Testing six moments of two qubits

X, Y, Z are Pauli matrices. Does any state have these means?
  (a) ⟨X₁⟩ = 0, ⟨X₂⟩ = 0, ⟨Z₁⟩ = −0.2, ⟨X₁X₂⟩ = 0.6, ⟨X₁Z₂⟩ = −0.8, ⟨Z₁Z₂⟩ = 0.6
  (b) ⟨X₁⟩ = −0.8, ⟨X₂⟩ = 1, ⟨Z₁⟩ = 0.6, ⟨X₁X₂⟩ = −0.8, ⟨X₁Z₂⟩ = 0, ⟨Z₁Z₂⟩ = 0
  (c) ⟨X₁⟩ = 0.8, ⟨X₂⟩ = −0.8, ⟨Z₁⟩ = 0.6, ⟨X₁X₂⟩ = −0.8, ⟨X₁Z₂⟩ = −0.1, ⟨Z₁Z₂⟩ = 0
  (d) ⟨X₁⟩ = −0.8, ⟨X₂⟩ = 1, ⟨Z₁⟩ = 0.6, ⟨X₁X₂⟩ = −0.8, ⟨X₁Z₂⟩ = 0, ⟨Z₁Z₂⟩ = −0.2

(a) For A = x₁·X₁ + x₂·Z₂ + x₃·Z₁Z₂ + x₄·iY₁Z₂ + x₅·Y₁Y₂ with real x, every state has ⟨A†A⟩ = xᵀMx ≥ 0. Here Mᵢⱼ is the real part of ⟨Oᵢ†Oⱼ⟩, for the operators O in A:
  M₁₁ = 1; M₁₂ = ⟨X₁Z₂⟩; M₁₃ = 0; M₁₄ = −⟨Z₁Z₂⟩; M₁₅ = 0
  M₂₂ = 1; M₂₃ = ⟨Z₁⟩; M₂₄ = 0; M₂₅ = 0
  M₃₃ = 1; M₃₄ = ⟨X₁⟩; M₃₅ = −⟨X₁X₂⟩
  M₄₄ = 1; M₄₅ = −⟨X₂⟩
  M₅₅ = 1
With the given numbers, M = [[1, −0.8, 0, −0.6, 0], [−0.8, 1, −0.2, 0, 0], [0, −0.2, 1, 0, −0.6], [−0.6, 0, 0, 1, 0], [0, 0, −0.6, 0, 1]]. No principal 2 × 2 minor is negative. Completing squares,
  5xᵀMx = (1/5)(−3x₁ + 5x₄)² + (1/5)(4x₁ − 5x₂)² + (1/5)(−3x₃ + 5x₅)² + (1/80)(−5x₂ + 16x₃)² − (5/16)x₂².

The squared forms are independent, so a negative coefficient makes xᵀMx negative for some x, and no state has these means. For example, A = 4X₁ + 3Z₂ + Z₁Z₂ + 2iY₁Z₂ + Y₁Y₂ demands 31 + 24⟨X₁Z₂⟩ − 16⟨Z₁Z₂⟩ + 6⟨Z₁⟩ + 4⟨X₁⟩ − 2⟨X₁X₂⟩ − 4⟨X₂⟩ ≥ 0, but 31 + 24·(−0.8) − 16·0.6 + 6·(−0.2) − 2·0.6 = −0.2.

(b) With the given numbers, M = [[1, 0, 0, 0, 0], [0, 1, 0.6, 0, 0], [0, 0.6, 1, −0.8, 0.8], [0, 0, −0.8, 1, −1], [0, 0, 0.8, −1, 1]]. Completing squares,
  5xᵀMx = 5x₁² + (1/5)(5x₂ + 3x₃)² + (1/5)(4x₃ − 5x₄ + 5x₅)².

No square has a negative coefficient, which proves nothing by itself. But the means are those of 2|↑↑⟩ + 2|↑↓⟩ − |↓↑⟩ − |↓↓⟩ (with Z = 1 on ↑), of squared norm 10.

(c) With the given numbers, M = [[1, −0.1, 0, 0, 0], [−0.1, 1, 0.6, 0, 0], [0, 0.6, 1, 0.8, 0.8], [0, 0, 0.8, 1, 0.8], [0, 0, 0.8, 0.8, 1]]. Completing squares,
  10xᵀMx = (1/10)(10x₁ − x₂)² + (1/110)(33x₂ + 20x₃)² + (2/5)(4x₃ + 5x₄ + 4x₅)² + (2/45)(4x₃ + 9x₅)² − (74/99)x₃².

No state has these means: A = Z₂ − 2Z₁Z₂ + iY₁Z₂ + Y₁Y₂ demands 7 − 4⟨Z₁⟩ − 4⟨X₁⟩ + 4⟨X₁X₂⟩ − 2⟨X₂⟩ ≥ 0, but 7 − 4·0.6 − 4·0.8 + 4·(−0.8) − 2·(−0.8) = −0.2.

(d) With the given numbers, M = [[1, 0, 0, 0.2, 0], [0, 1, 0.6, 0, 0], [0, 0.6, 1, −0.8, 0.8], [0.2, 0, −0.8, 1, −1], [0, 0, 0.8, −1, 1]]. Completing squares,
  5xᵀMx = (1/5)(5x₁ + x₄)² + (1/5)(5x₂ + 3x₃)² + (1/5)(4x₃ − 5x₄ + 5x₅)² − (1/5)x₄².

No state has these means: A = X₁ + Z₂ − 2Z₁Z₂ − 4iY₁Z₂ − 3Y₁Y₂ demands 31 + 2⟨X₁Z₂⟩ + 8⟨Z₁Z₂⟩ − 4⟨Z₁⟩ + 16⟨X₁⟩ − 12⟨X₁X₂⟩ − 24⟨X₂⟩ ≥ 0, but 31 + 8·(−0.2) − 4·0.6 + 16·(−0.8) − 12·(−0.8) − 24 = −0.2.